Ising model on the hcp lattice: how to share the energy among clusters

The infinite hcp lattice consists of the integer points (x, y, z) with x − y ≡ 0 mod 3 for even z and x − y ≡ 1 mod 3 for odd z, with metric R² = x² + xy + y² + 2z². Each site has a spin σ = ±1, and H = Σ J σᵢσⱼ, counting each pair once, with couplings labelled by symmetry class.

class | R² | example | pairs per site
1 | 3 | (0,0,0) to (1,1,0), Δz = 0 | 3
1′ | 3 | (0,0,0) to (1,0,1), Δz = ±1 | 3
3 | 8 | (0,0,0) to (0,0,2) | 1

Bound the ground-state energy per site, E₀, for (J₁, J₁′, J₃) = (3, 1, 1), (5, 4, 2) and (5, −3, 1).

With spatial averages C = ⟨σᵢσⱼ⟩, the energy per site is E = 3J₁C₁ + 3J₁′C₁′ + J₃C₃. If a cluster's energy ε averages to E over its symmetry images, then E₀ ≥ min ε. Equal shares divide each coefficient by the number of such terms in the cluster. Optimized shares, from a linear program, move weight between terms that are congruent under the lattice's symmetries. Consistent marginals also allow differences of congruent products that are not in H, which average to zero too. Every bound is checked exactly on all states. The clusters need not be nested, and a site's letter also stands for its value.

sites | cluster | terms in C₁, C₁′, C₃ | states up to symmetry
7 | a (2,−1,0), b (0,0,0), c (1,1,0), d (1,0,1), e (2,−1,2), f (0,0,2), g (1,1,2) | 6, 6, 3 | 26
8 | a (1,0,−1), b (1,−2,0), c (2,−1,0), d (0,0,0), e (3,0,0), f (1,1,0), g (−1,2,0), k (1,0,1) | 9, 6, 1 | 60
9 | a (0,0,0), b (1,1,0), c (−1,2,0), d (1,0,1), e (−1,1,1), f (0,2,1), g (0,0,2), k (1,1,2), l (−1,2,2) | 9, 12, 3 | 74
11 | a (2,−1,−2), b (0,0,−2), c (1,1,−2), d (1,0,−1), e (2,−1,0), f (0,0,0), g (1,1,0), k (1,0,1), l (2,−1,2), m (0,0,2), o (1,1,2) | 9, 12, 7 | 268
12 | a (1,0,−1), b (−1,1,−1), c (0,2,−1), d (2,−1,0), e (0,0,0), f (−2,1,0), g (1,1,0), k (−1,2,0), l (0,3,0), m (1,0,1), o (−1,1,1), p (0,2,1) | 15, 18, 3 | 484

The 7-site cluster can be checked by hand. The table below lists its states up to symmetry and a flip of all spins, with their sums of the terms in C₁, C₁′, C₃, and their energies.
For (3, 1, 1), equal shares for (C₁, C₁′, C₃) are (3/2, 1/2, 1/3), which gives ε₁ ≥ −13/3.
For (5, 4, 2), equal shares are (5/2, 2, 2/3), which gives ε₂ ≥ −29/3.
For (5, −3, 1), equal shares are (5/2, −3/2, 1/3), which gives ε₃ ≥ −25/3.

abcdefg | sums of its terms | 6ε₁ | 6ε₂ | 6ε₃
+++++++ | 6, 6, 3 | 78 | 174 | 42
++++++− | 2, 4, 1 | 32 | 82 | −4
+++++−− | 2, 2, −1 | 22 | 50 | 10
++++−−− | 6, 0, −3 | 48 | 78 | 84
+++−+++ | 6, −6, 3 | 42 | 30 | 150
+++−++− | 2, −4, 1 | 8 | −14 | 68
+++−+−− | 2, −2, −1 | 10 | 2 | 46
++−+++− | −2, 2, 3 | −6 | 6 | −42
++−++−+ | −2, 2, −1 | −14 | −10 | −50
++−++−− | −2, 0, 1 | −16 | −26 | −28
++−+−−+ | −2, 0, −3 | −24 | −42 | −36
++−−++− | −2, −2, 3 | −18 | −42 | −6
++−−+−+ | −2, −2, −1 | −26 | −58 | −14

For (3, 1, 1), take σ = −1 only where 2x + 2y + z ≡ 0, 1 mod 4 (4-site cell). Its moments (C₁, C₁′, C₃) are (−1/3, 0, −1), so E₀ ≤ −4. The table gives a lowest state of each cluster under equal shares, and its lower bounds. Gaps, in brackets, are relative to the ordering energy (a uniformly random configuration’s energy minus this one’s), 4. Consistent marginals gain nothing over optimized shares on these clusters. An entry “same” repeats the bound to its left.

sites | lowest state | equal | optimized
7 | ++−−+−+ | −13/3 (8.3%) | same
8 | ++−−+−++ | −5 (25%) | −4
9 | ++−−+−−++ | −13/3 (8.3%) | same
11 | ++−−+−++−+− | −59/14 (5.4%) | −4
12 | ++−+++−−+−−+ | −4 | same

So E₀ = −4. On 8 sites equal shares pick ++−−+−++, which, averaged over the cluster's symmetries, gives ⟨cd⟩ = 1 but ⟨bc⟩ = −1, although these are congruent.

For (5, 4, 2), take the structure found for (3, 1, 1). Its moments are (−1/3, 0, −1), so E₀ ≤ −7. Gaps, in brackets, are relative to the ordering energy, 7. Consistent marginals gain nothing over optimized shares on these clusters.

sites | lowest state | equal | optimized
7 | ++−−+−+ | −29/3 (38%) | same
8 | ++−−+−++ | −15 (114%) | −7
9 | ++−−+−−++ | −29/3 (38%) | same
11 | ++−−+−+−++− | −65/7 (33%) | −7
12 | ++−+++−−+−−+ | −7 | same

So E₀ = −7.

For (5, −3, 1), take σ = −1 only where x + y + z ≡ 0 mod 2 (4-site cell). Its moments are (−1/3, 1/3, 1), so E₀ ≤ −7. Gaps, in brackets, are relative to the ordering energy, 7. Consistent marginals gain nothing over optimized shares on these clusters.

sites | lowest state | equal | optimized
7 | ++−++−+ | −25/3 (19%) | same
8 | +−++−+−+ | −13 (86%) | −7
9 | ++−++−+−+ | −25/3 (19%) | same
11 | ++−++−++++− | −57/7 (16%) | −7
12 | ++−+++−−+++− | −7 | same

So E₀ = −7.

The linear programs for the two largest clusters took 0.1 s on 11 sites and 0.2 s on 12 sites.